The 4pπ level of NeLi¹²⁺ at R = 0.6 bohr

An electron in ℝ³ has H = −½Δ − 10/r_A − 3/r_B in atomic units, with A and B fixed 0.6 apart. In ξ = (r_A+r_B)/0.6 and η = (r_B−r_A)/0.6, 4pπ has axial angular momentum m = 1, 2 nodes in ξ and no node in η. We enclose the 4pπ eigenvalue E.

Bounds are rounded outwards (lower ones down, upper ones up). Gaps and percentages come from the printed numbers, unless stated otherwise.

At R = 0 the level is the 4p state of charge 13, at −169/32. At large R, 4pπ becomes A's n = 4 parabolic state with n₁ = 2, n₂ = 0, at −25/8.

With E = −(50/9)p², 2r_Ar_B(H−E) splits into
X = −∂(ξ²−1)∂ + 1/(ξ²−1) + p²(ξ²−1) − 7.8ξ on ξ > 1 and Y = −∂(1−η²)∂ + 1/(1−η²) + p²(1−η²) − 4.2η on |η| < 1.
Let α be X's third eigenvalue, and β Y's lowest. Both grow with p, and they cancel at the p of 4pπ. So any p and λ with α ≥ λ ≥ −β prove E ≥ −(50/9)p², and the reverse inequalities prove the reverse.

For a lower bound take p = 0.925 and λ = −1.8, and put ν = 7.8/2p = 156/37 and x = 1.85(ξ−1). Expand in Laguerre functions, f = √x e^(−x/2) Σ cₖLₖ⁽¹⁾(x), whose squared norms go as the binomials C(k+1,1). X is the diagonal 3.7(k+1) − ν(ν−1) − 7.8, plus D†D with D = x d/dx + x/2 − 119/37, minus 0.925/(x+3.7). D†D is a sum of squares that link neighbouring k. The last term is −1/4 plus more squares, since f²x/(x+3.7) is the minimum of (f−d)² + xd²/3.7 over a second series d with coefficients dₖ. Dropping the squares that reach k ≥ 5 can only lower X + 1.8. It leaves a diagonal tail ≥ 2.38 and this form, exact in the proof and rounded here:
−16.11c₀² − 24.82c₁² − 26.13c₂² − 20.04c₃² − 6.551c₄² + (2.716c₀ + 2c₁)² + 2(1.716c₁ + 3c₂)² + 3(0.7162c₂ + 4c₃)² + 4(−0.2838c₃ + 5c₄)² + 0.25(c₀ − d₀)² + 0.5(c₁ − d₁)² + 0.75(c₂ − d₂)² + (c₃ − d₃)² + 1.25(c₄ − d₄)² + 0.1351(d₀ − d₁)² + 0.4054(d₁ − d₂)² + 0.8108(d₂ − d₃)² + 1.351(d₃ − d₄)².
Gaussian elimination, here and below on the exact form, gives the pivots 0.385 (d₀), −8.64 (c₀), 0.994 (d₁), −11.3 (c₁), 1.81 (d₂), 3.01 (c₂), 2.74 (d₃), 4.76 (c₃), 1.93 (d₄), 87.3 (c₄). Each negative one counts an eigenvalue under λ, and with 2 negative pivots, α ≥ −1.8.

On series Σ (2l+1)uₗPₗ⁽¹⁾(η) of associated Legendre functions, Y − 1.8 has the form Σ C(l+1,2)[(2l+1)(l²+l−6)uₗ² + 4.2(l+2)(uₗ−uₗ₊₁)² + 0.855625(l+2)(l+3)(uₗ−uₗ₊₂)²/(2l+3)]. Dropping the squares that reach l ≥ 5 leaves a tail ≥ 24 and this symmetric 4×4 band matrix:
l | diagonal | to l+1 | to l+2 | pivot
1 | 2.654 | −12.6 | −2.054 | 2.65
2 | 70.33 | −50.4 | −7.334 | 10.5
3 | 430.5 | −126 | – | 84.4
4 | 1393 | – | – | 1054
With no negative pivot, β ≥ 1.8 and E ≥ −(50/9)(0.925)² ≥ −4.754.

For an upper bound keep every square, but set the coefficients with k ≥ 5 or l ≥ 5 to zero, which can only raise α and β. At p = 0.92, λ = −1.85 and ν = 195/46, X + 1.85 gives
−16.25c₀² − 25.14c₁² − 26.67c₂² − 20.84c₃² − 7.655c₄² + (2.739c₀ + 2c₁)² + 2(1.739c₁ + 3c₂)² + 3(0.7391c₂ + 4c₃)² + 4(−0.2609c₃ + 5c₄)² + 5(−1.261c₄)² + 0.25(c₀ − d₀)² + 0.5(c₁ − d₁)² + 0.75(c₂ − d₂)² + (c₃ − d₃)² + 1.25(c₄ − d₄)² + 0.1359(d₀ − d₁)² + 0.4076(d₁ − d₂)² + 0.8152(d₂ − d₃)² + 1.359(d₃ − d₄)² + 2.038d₄²,
with pivots 0.386 (d₀), −8.66 (c₀), 0.997 (d₁), −11.4 (c₁), 1.81 (d₂), 2.73 (c₂), 2.74 (d₃), −0.453 (c₃), 4.06 (d₄), 159 (c₄), so α < −1.85. Y − 1.85 gives Σ C(l+1,2)[(2l+1)(l²+l−6.05)uₗ² + 4.2(l+2)(uₗ−uₗ₊₁)² + 0.8464(l+2)(l+3)(uₗ−uₗ₊₂)²/(2l+3)], which is about −13 at (u₁, u₂, u₃, u₄) = (24, 5, 1, 0). So β < 1.85 and E < −4.702.

Keeping N Laguerre and L Legendre terms, and tuning p, gives these bounds on E. The spreads are the distances between the two bounds on α, and on β, at the true p.
N | L | α spread | β spread | lower | upper | gap/(−E) | time
0 | 0 | – | – | −9.80 | none | – | 6 ms
4 | 2 | 1 | 1 | −5.32 | −4.68 | 14% | 7 ms
5 | 4 | 0.0005 | 0.005 | −4.7192 | −4.7174 | 0.038% | 9 ms
5 | 6 | 0.0005 | 1×10⁻⁶ | −4.71761 | −4.71744 | 0.0036% | 8 ms
6 | 6 | 6×10⁻⁵ | 1×10⁻⁶ | −4.717578 | −4.717555 | 0.00049% | 8 ms
8 | 6 | 2×10⁻⁶ | 1×10⁻⁶ | −4.7175719 | −4.7175707 | 2.5×10⁻⁵% | 7 ms
10 | 8 | 1×10⁻⁷ | 6×10⁻¹¹ | −4.717571231 | −4.717571190 | 8.7×10⁻⁷% | 9 ms
The first row, with no squares, solves 12p + 3.9/p − 15.21/p² = 10.25. With long cuts but one whole group of squares omitted, the bound is −7.39 without D†D (57% too low), −5.93 without 4.2(1−η) (26% too low), −4.94 without p²(1−η²) (4.7% too low) and −4.750 without the differences of the dₖ (0.69% too low).

Uncertified, the eigenfunctions of X and Y for 4pπ have ⟨ξ⟩ = 3.306, ⟨ξ²⟩ = 17.32, ⟨η⟩ = 0.369 and ⟨η²⟩ = 0.280. So ⟨1/r_A⟩ = (10/3)(3.306 + 0.369)/(17.32 − 0.280) = 0.719, ⟨1/r_B⟩ = (10/3)(3.306 − 0.369)/(17.32 − 0.280) = 0.575. Their unrounded values give ⟨−½Δ⟩ = 4.20 and, by the virial theorem, dE/dR = 0.87.

Going through the united atom's n = 4 shell, cuts that reach a gap of 0.01% before rounding give:
level | ξ, η nodes | p | N | L | E
4sσ | 3, 0 | 0.90 | 7 | 5 | [−4.4775, −4.4772]
4pσ | 2, 1 | 0.96 | 4 | 6 | [−5.1723, −5.1721]
4pπ | 2, 0 | 0.92 | 5 | 5 | [−4.7177, −4.7174]
4dσ | 1, 2 | 1.0 | 4 | 7 | [−5.9496, −5.9492]
4dπ | 1, 1 | 0.98 | 4 | 6 | [−5.2917, −5.2912]
4dδ | 1, 0 | 0.94 | 4 | 4 | [−4.9452, −4.9447]
4fσ | 0, 3 | 0.99 | 4 | 7 | [−5.4928, −5.4924]
4fπ | 0, 2 | 0.99 | 4 | 6 | [−5.4132, −5.4128]
4fδ | 0, 1 | 0.97 | 3 | 5 | [−5.2598, −5.2594]
4fφ | 0, 0 | 0.96 | 3 | 4 | [−5.0931, −5.0928]
This proves 4dσ < 4fσ < 4fπ < 4dπ < 4fδ < 4pσ < 4fφ < 4dδ < 4pπ < 4sσ.